Weighted clusters for the spin-1/2 Heisenberg model on the J₁–J₂–J₃ triangular lattice, J = (1, 0.8, 0.5)

Spins 1/2 sit on the infinite J₁–J₂–J₃ triangular lattice. Its 2D cell has one site (A), and A(1,0) is A shifted by (1,0) cells. Each cell's nine bonds form three symmetry classes:
class 1, J₁ = 1: A–A(1,0), A–A(0,1), A–A(1,−1) (first neighbours, making a connected net)
class 2, J₂ = 0.8: A–A(1,1), A–A(2,−1), A–A(1,−2) (second neighbours, making separate nets)
class 3, J₃ = 0.5: A–A(2,0), A–A(0,2), A–A(2,−2) (third neighbours, making separate nets)
H = Σ J Sᵢ·Sⱼ counts each bond once, with ħ = 1. Bound the ground-state energy per site, e.

Bounds are rounded outwards (lower ones down, upper ones up), and a tiny safety margin can shift even round values. Gaps and percentages come from the printed numbers.

Let c₁, c₂, c₃ be the means of ⟨S·S⟩ over each class. Then e = 3c₁ + 2.4 c₂ + 1.5 c₃. Adding angular momenta shows 3c₃ ≥ −3/4 on a triangle (A, A(2,0), A(0,2)), 4c₁ + 4c₂ + 2c₃ ≥ −3/2 on a 5-site simplex (A, A(0,1), A(2,0), A(1,1), A(1,−1)) and 12c₁ + 6c₂ + 3c₃ ≥ −9/4 on a 7-site simplex (A, A(1,0), A(−1,0), A(0,1), A(0,−1), A(1,−1), A(−1,1)). Multiplying by 0.1, 0.45 and 0.1 and summing gives e ≥ −0.9750.

Any state bounds e from above. These repeat a unit along the given cell vectors, perhaps with commuting or disjoint gates on top, so that interval arithmetic can evaluate them on the infinite lattice.
optimized unit | repeated by | e ≤
five unentangled spins | (2,−3) (1,1) | −0.3349
five spins with 45 commuting gates exp(−iθSᶻSᶻ), one a bond, in local axes | (2,−3) (1,1) | −0.4623
one 16-site cluster | (4,−4) (2,2) | −0.4567
one 16-site cluster joined by three 4-site gates | (4,−4) (2,2) | −0.4869

For Anderson's cluster bound, spread one cell's total couplings, 3 for c₁, 2.4 for c₂ and 1.5 for c₃, over the matching terms in a cluster, to make an operator W. Averaged over its symmetry copies, ⟨W⟩ = e in the ground state, so e ≥ λ for its lowest eigenvalue λ. The weights can be tuned, and other terms added with weights that cancel over equivalent places, since neither changes that average. These are six of 50 clusters tried with tuned weights, each the best trade-off of bound and simplicity in its size range, except IV, picked as a weaker contrast:
I, a 5-site simplex: A, A(0,1), A(2,0), A(1,1), A(1,−1)
II, a 6-site simplex with two of its 30 neighbours: A, A(1,0), A(−1,0), A(0,−1), A(1,−1), A(1,−2), A(−1,−1), A(0,−2)
III, a 5-site simplex with six of its 28 neighbours: A, A(1,0), A(−1,0), A(0,−1), A(1,−1), A(1,−2), A(−1,2), A(0,−2), A(2,−2), A(−1,−1), A(2,−1)
IV, a 6-site simplex with six of its 31 neighbours: A, A(0,1), A(2,0), A(1,1), A(1,−1), A(2,−1), A(0,−1), A(−1,1), A(0,2), A(2,1), A(3,−1), A(2,−2)
V, A with twelve of its 18 neighbours: A, A(−1,0), A(0,−1), A(−1,1), A(1,0), A(0,1), A(1,−1), A(−1,−1), A(−2,1), A(1,−2), A(−1,2), A(0,−2), A(−2,2)
VI, a 5-site simplex with ten of its 30 neighbours: A, A(1,0), A(−1,0), A(0,1), A(0,−1), A(1,−1), A(−1,1), A(1,1), A(−1,−1), A(2,−2), A(−2,2), A(2,−1), A(−2,1), A(1,−2), A(−1,2)

The table has certified lower bounds on e, with the number of free weights in brackets. The gap is from a row's best bound to the best trial state's energy, relative to that energy's magnitude, 0.4869.
cluster | sites | bonds by class | equal weights | tuned weights | added pair terms | added four-site terms | gap | seconds
I | 5 | 4+4+2 | −1.2751 | −1.2751 (3) | none free | −1.2751 (4) | 162% | <0.1
II | 8 | 14+7+5 | −1.1162 | −0.8966 (12) | none free | −0.8545 (75) | 75% | 0.3
III | 11 | 19+12+10 | −0.9469 | −0.7754 (20) | −0.7690 (24) | not run | 58% | 0.9
IV | 12 | 18+12+15 | −1.0562 | −0.8984 (3) | none free | −0.8821 (16) | 81% | 1
V | 13 | 26+17+13 | −0.8543 | −0.7112 (28) | −0.7071 (36) | not run | 45% | 5
VI | 15 | 30+22+17 | −0.8075 | −0.6728 (19) | −0.6720 (26) | not run | 38% | 17
On VI, tuned weights close 42% of the gap from −0.8075 and added pair terms 0.25%. The 11 sites of III beat the 12 of IV by 0.1131.

Number the sites of II from 1 to 8. Each row's terms share its weight evenly.
for | terms | equal weight | mean in a ground state of that W | tuned weight
c₁ | 1–2, 2–5 | 3/7 | −0.211 | 0.123
c₁ | 1–3, 5–6 | 3/7 | 0.181 | 0.767
c₁ | 1–4, 4–5 | 3/7 | 0.161 | 0.301
c₁ | 1–5 | 3/14 | 0.063 | 0.256
c₁ | 3–4, 4–6 | 3/7 | 0.037 | 0.413
c₁ | 3–7, 6–8 | 3/7 | 0.044 | 0.656
c₁ | 4–7, 4–8 | 3/7 | −0.265 | 0.277
c₁ | 7–8 | 3/14 | 0.196 | 0.207
c₂ | 1–6, 3–5 | 24/35 | −0.223 | 0.932
c₂ | 1–7, 5–8 | 24/35 | −0.248 | 0.608
c₂ | 2–4 | 12/35 | −0.615 | 0.012
c₂ | 3–8, 6–7 | 24/35 | −0.202 | 0.848
c₃ | 1–8, 5–7 | 0.6 | −0.473 | 0.455
c₃ | 2–3, 2–6 | 0.6 | −0.055 | 0.479
c₃ | 3–6 | 0.3 | −0.532 | 0.566
Equal weights let c₁ be −0.265 on 4–7 but 0.196 on the equivalent 7–8. Tuning gives these two terms the weights 0.14 and 0.21, and both means become −0.019 in a mixture of the tuned W's lowest states. For total Sᶻ = 0, 1, 2, 3, 4, W's lowest levels are −0.8970, −0.8965, −0.7178, 0.1291, 1.7250. With these rounded weights, interval Cholesky factorization proves W ≥ −0.8970, so e ≥ −0.8970. The table's −0.8966 comes from a separate certificate, with the weights tuned to seven decimals.

The best lower bound is the table's entry for VI with added pair terms, whose certificate isn't printed. So −0.6720 ≤ e ≤ −0.4869, which is 0.1520 to 0.3371 below the unentangled state's −0.3349.
uncertified mean | optimum of cluster VI | best trial state | difference × coefficient in e
c₁ | −0.0206 | −0.0524 | −0.0954
c₂ | −0.1521 | −0.1010 | 0.1226
c₃ | −0.1635 | −0.0582 | 0.1580
The last column adds up to 0.1852, which differs from cluster VI's gap of 0.1851 owing to rounding.

Retuning cluster V, without added terms, at other values of J₃ gives these bounds, beside its uncertified means:
J₃ | e ≥ | c₁ | c₂ | c₃
−0.1 | −0.8339 | −0.12 | −0.17 | 0.22
0.1 | −0.7193 | −0.10 | −0.20 | 0.15
0.3 | −0.6690 | −0.05 | −0.22 | 0.02
0.7 | −0.8129 | −0.01 | −0.15 | −0.19
0.9 | −0.9373 | −0.01 | −0.13 | −0.22
1.3 | −1.2093 | −0.01 | −0.12 | −0.23
Used as a trial state at another J₃, the original ground state has energy e + (3c₃)(J₃ − 0.5), which can't be below that row's bound. Since e ≤ −0.4869, J₃ = 1.3 gives c₃ ≥ (−1.2093 + 0.4869)/2.4 ≥ −0.301 and J₃ = −0.1 gives c₃ ≤ (−0.8339 + 0.4869)/(−1.8) ≤ 0.193.